Casimir inequalities for a spin-(1, ½, ½) Heisenberg strip with three sites, five squares and one pendant spin per cell

Each cell n ∈ ℤ has spins aₙ, bₙ and cₙ of lengths 1, ½ and ½ (ħ = 1), and

H = Σₙ [aₙ·bₙ + aₙ·cₙ + cₙ·aₙ₊₂ + aₙ·aₙ₊₁ + cₙ·cₙ₊₁].

Bound the ground-state energy per cell, e, in exact rationals by adding angular momenta.

Bounds and percentage ranges are rounded outwards (lower ends down, upper ends up), but a fraction's decimal after ≈ is rounded to the nearest. The gap and percentages come from the printed bounds.

Averaged over n, let x = ⟨aₙ·bₙ⟩, y = ⟨aₙ·cₙ + cₙ·aₙ₊₂⟩/2, z = ⟨aₙ·aₙ₊₁⟩ and u = ⟨cₙ·cₙ₊₁⟩, so that e = x + 2y + z + u. A block here is two groups of spins, with one coupling inside each and one between them. The pairs in a group of total length A add up to [A(A + 1) − Σs(s + 1)]/2, and groups of lengths A ≥ B have a scalar product in [−B(A + 1), AB]. A block's lowest level, averaged over its images under the lattice's symmetries, is a linear inequality on the means, and a linear program combines these.

Single bonds give x ≥ −1, y ≥ −1, z ≥ −2 and u ≥ −3/4, so e ≥ −1 − 2 − 2 − 3/4 = −23/4 = −5.75.

Blocks of three spins:
- c₁·(a₁ + a₃) ≥ −½×(2 + 1), so y ≥ −3/4 (the last optimum had −1).
- c₂·(c₁ + a₂) ≥ −½×(3/2 + 1), so y + u ≥ −5/4 (was −7/4).
- a₂·(a₁ + a₃) ≥ −1×(2 + 1), so z ≥ −3/2 (was −2).
Then e = x + y + (y + u) + z ≥ −1 − 3/4 − 5/4 − 3/2 = −9/2 = −4.5. An optimal point is x = −1, y = −3/4, z = −3/2, u = −1/2.

Blocks of four spins:
- a₂·(a₁ + b₂ + a₃) ≥ −1×(5/2 + 1), so x + 2z ≥ −7/2 (was −4).
- c₁·(a₁ + c₂ + a₃) ≥ −½×(5/2 + 1), so 2y + u ≥ −7/4 (was −2).
Then e = (1/2)x + (1/2)(x + 2z) + (2y + u) ≥ −1/2 − 7/4 − 7/4 = −4. An optimal point is x = −1, y = −2/3, z = −5/4, u = −5/12.

Blocks of five spins:
- a₂·(a₁ + b₂ + c₂ + a₃) ≥ −1×(3 + 1), so x + y + 2z ≥ −4 (was −25/6).
- a₃·(c₁ + a₂ + b₃ + c₃) ≥ −1×(5/2 + 1), so x + 2y + z ≥ −7/2 (was −43/12).
- c₂·(c₁ + a₂ + c₃ + a₄) ≥ −½×(3 + 1), so y + u ≥ −1 (was −13/12).
Then e = (1/3)x + (1/3)(x + y + 2z) + (1/3)(x + 2y + z) + (y + u) ≥ −1/3 − 4/3 − 7/6 − 1 = −23/6 ≈ −3.8333. An optimal point is x = −1, y = −2/3, z = −7/6, u = −1/3.

Blocks of six spins:
- a₃·(c₁ + a₂ + b₃ + c₃ + a₄) ≥ −1×(7/2 + 1), so x + 2y + 2z ≥ −9/2 (was −14/3).
Then e = (1/2)x + (1/2)(x + 2y + 2z) + (y + u) ≥ −1/2 − 9/4 − 1 = −15/4 = −3.75. An optimal point is x = −1, y = −3/4, z = −1, u = −1/4.

All two-group blocks of up to six among nine consecutive spins (ordered a₁, b₁, c₁, a₂, …), with 18 unknowns, stay at −15/4.

From above, take products of blocks in which two groups at full length are coupled to their least total spin. The projection theorem gives the moments, and a bond between blocks has their product. Periods of 1, 2 and 3 cells were searched.
- Single spins, repeated every two cells: point a₁, b₂, c₂ up and b₁, c₁, a₂ down. Then x = −1/2, y = −1/2, z = −1 and u = −1/4, so e ≤ −11/4 = −2.75.
- Pairs: nothing lower was found.
- Up to five spins: nothing lower was found.

Numerically, locally translation-invariant density matrices on 9 spins certify e ≥ −3.543 (0.5 s for the best cluster tried), and a matrix-product state of bond dimension 32 certifies e ≤ −3.401 (2 s). The gap between the rational bounds −15/4 and −11/4 is 1.00, about 29% of |e| ≈ 3.401. By the numerical bounds, the rational lower bound's own error is 20 to 35% of that gap.

The matrix-product state has x = −0.749, y = −0.599, z = −1.134 and u = −0.320 (uncertified). Its excess over −15/4, which includes its own error, is the sum of each inequality's slack times its multiplier:

inequality | slack | multiplier | product
x ≥ −1 | 0.251 | 1/2 | 0.126
x + 2y + 2z ≥ −9/2 | 0.285 | 1/2 | 0.143
y + u ≥ −1 | 0.081 | 1 | 0.081

These products, from the rounded means, add up to 0.350.

With coupling J on the u bonds, e = x + 2y + z + Ju. Other blocks then matter too:
- c₂·(c₁ + c₃) ≥ −½×(1 + 1), so u ≥ −1/2.

J | optimal x, y, z, u | e ≥
0 to 1 | −1, −3/4, −1, −1/4 | −7/2 − (1/4)J
1 to 4 | −1, −1/2, −5/4, −1/2 | −13/4 − (1/2)J